SU(4) electrons at fillings 1/5, 3/5 and 7/3 of the n = 2 Landau level, in a square quantum well

Electrons with four degenerate flavours on the infinite plane are confined to the n = 2 Landau level, with ν particles per flux quantum. Lengths are in magnetic lengths ℓ, and energies in e²/ℓ. The heights z and z′ are averaged over the lowest subband of a well of width 8, with density ∝ sin²(πz/8). The pair potential is v(r) = ⟨1/√(r² + (z − z′)²)⟩, with transform v̂(k) = (2π/k)⟨exp(−k|z − z′|)⟩. The level's form factor is F = 1 − x + (1/8)x², with x = k². We bound ε, the least interaction energy per particle less the uniform mean field, over all flavour states, in this projected model.

Bounds are rounded outwards: lower ones and their terms down, and upper ones (the trial states' energies) up. Gaps and percentages come from the printed numbers.

The guiding centres Rⱼ have a structure factor s = ⟨|Σⱼ exp(ik·Rⱼ)|²⟩/N ≥ 0, averaged over angles and without the mean density's peak. Write x = k² and [f] = ∫s f exp(−x/2) dx. A particle has on average aₘ = 2ν − 2(−1)ᵐ + [Lₘ] ≥ 0 partners of relative angular momentum m, with Laguerre's Lₘ(x). Swapping a pair's flavours gives −(−1)ᵐ, so the SU(4) generators' structure factor, also nonnegative, has moments [Lₘ]′ = 15/2 − (5/4)aₘ for even m and −15/2 + (3/4)aₘ for odd m. Pairs of holes can't be negative in number either, so aₘ ≥ 20 − 40/ν for odd m and 12 − 24/ν for even m. With U = (1 − x + (1/8)x²)² v̂/(4π), ε = ε₀ + [U]/2, where ε₀ = −½∫U exp(−x/2) dx = −0.194188, rounded down. Since s ≥ 0, any W ≤ U has [W] ≤ [U], and any Y ≥ 0 has [Y] ≥ 0. A certificate is a W whose moment the constraints bound from below. Interval arithmetic proves each inequality for all x > 0.

ν = 1/5.
W = 0.017375L₀ + 0.0076L₂ + 0.0068L₃ + 0.0115L₄ + 0.0051L₅ + 0.0019L₆ + 0.0006L₇ = 0.050875 − 0.1227x + 0.1891x²/2 − 0.1628x³/6 + 0.0865x⁴/24 − 0.0291x⁵/120 + 0.0061x⁶/720 − 0.0006x⁷/5040 ≤ U
Y = 0.0001L₀ ≥ 0

x | 0.5 | 1.3 | 1.9 | 4.7 | 6.6 | 10.6 | 15
U | 0.08256 | 0.00101 | 0.01818 | 0.03378 | 0.00066 | 0.3431 | 2.461
W | 0.00999 | 0.00098 | 0.01432 | 0.03358 | −0.00385 | 0.3354 | 2.385
Y | 0.00010 | 0.00010 | 0.00010 | 0.00010 | 0.00010 | 0.00010 | 0.00010

So [W] − [Y]′ = 0.051 − 0.10175ν + 0.0175a₀ + 0.0076a₂ + 0.0068a₃ + 0.0115a₄ + 0.0051a₅ + 0.0019a₆ + 0.0006a₇, and ε ≥ −0.19419 + 0.01532 = −0.17887.

ν = 3/5.
W = 0.0053475L₀ + 0.00339L₂ + 0.0051L₄ + 0.00089L₅ = 0.0147275 − 0.03163x + 0.04289x²/2 − 0.0293x³/6 + 0.00955x⁴/24 − 0.00089x⁵/120 ≤ U
Y = 0.00001L₀ ≥ 0

x | 0.5 | 1.2 | 2.5 | 4 | 7.3 | 9.5 | 18.4
U | 0.08256 | 0.00005 | 0.03611 | 0.04475 | 0.00326 | 0.1496 | 6.260
W | 0.00369 | 0.00002 | 0.00820 | 0.01307 | 0.00319 | 0.1300 | 6.241
Y | 0.00001 | 0.00001 | 0.00001 | 0.00001 | 0.00001 | 0.00001 | 0.00001

So [W] − [Y]′ = 0.02582 − 0.029455ν + 0.00536a₀ + 0.00339a₂ + 0.0051a₄ + 0.00089a₅, and ε ≥ −0.19419 + 0.00407 = −0.19012.

ν = 7/3. No short certificate was found that gains much.

Upper bounds come from Hartree–Fock states with full flavours and one partly filled. Uniform occupation f of a flavour gives its particles fε₀.

State | ν = 1/5 | ν = 3/5 | ν = 7/3
uniform occupation | −0.0388 | −0.1165 | −0.17569
stripes | −0.1527 (period 6.4) | −0.1781 (period 6.2) | −0.19014 (period 6.2)
triangular Wigner crystal | −0.1662 | −0.1756 (of holes) | −0.18995
triangular crystal of 2-particle bubbles | −0.1608 | −0.1796 (of holes) | −0.19106
triangular crystal of 3-particle bubbles | −0.1345 | −0.1804 (of holes) | −0.19059
triangular crystal of 4-particle bubbles | – | −0.1767 (of holes) | −0.18888

Optimized lower bounds follow, first from the pair constraints up to a given m, and last with one group of them left out.

Constraints | ν = 1/5 | ν = 3/5 | ν = 7/3 | Time
s ≥ 0 alone | −0.1942 | −0.1942 | −0.19419 | –
m ≤ 1 | −0.1942 | −0.1942 | −0.19419 | 0.1 s
m ≤ 3 | −0.1942 | −0.1942 | −0.19419 | 0.1 s
m ≤ 5 | −0.1809 | −0.1901 | −0.19419 | 0.09 s
m ≤ 7 | −0.1783 | −0.1901 | −0.19419 | 0.1 s
m ≤ 11 | −0.1782 | −0.1901 | −0.19419 | 0.2 s
m ≤ 15 | −0.1781 | −0.1901 | −0.19419 | 0.3 s
m ≤ 19 | −0.1780 | −0.1901 | −0.19419 | 0.2 s
m ≤ 19 without aₘ ≥ 0 | −0.1942 | −0.1942 | −0.19419 | –
m ≤ 19 without the flavour channel | −0.1780 | −0.1901 | −0.19419 | –
m ≤ 19 without hole pairs | – | – | −0.19419 | –

With gaps relative to the best trial energy:
At ν = 1/5, −0.1780 ≤ ε ≤ −0.1662 (7.1%); at maximal polarization, the pair constraints of the one partly filled flavour give no better bound.
At ν = 3/5, −0.1901 ≤ ε ≤ −0.1804 (5.4%); at maximal polarization, the pair constraints of the one partly filled flavour give ε ≥ −0.1893.
At ν = 7/3, −0.19419 ≤ ε ≤ −0.19106 (1.6%); at maximal polarization, the pair constraints of the one partly filled flavour give ε ≥ −0.19279.

The first amplitudes at the relaxations' optima are uncertified, and 0 means under 0.0005. They're left out for ν = 7/3.

m | 0 | 1 | 2 | 3 | 4 | 5 | 6 | 7
pseudopotential Vₘ | 0.335 | 0.287 | 0.271 | 0.249 | 0.236 | 0.214 | 0.197 | 0.184
ν = 1/5: aₘ with pair constraints | 0 | 0.18 | 0 | 0 | 0 | 0 | 0 | 0
in the best trial state | 0 | 0.01 | 0 | 0.17 | 0 | 0.71 | 0 | 1.39
ν = 3/5: aₘ with pair constraints | 0 | 2.52 | 0 | 1.44 | 0 | 0 | 2.43 | 3.28
in the best trial state | 0 | 2.36 | 0 | 1.91 | 0 | 2.00 | 0 | 2.33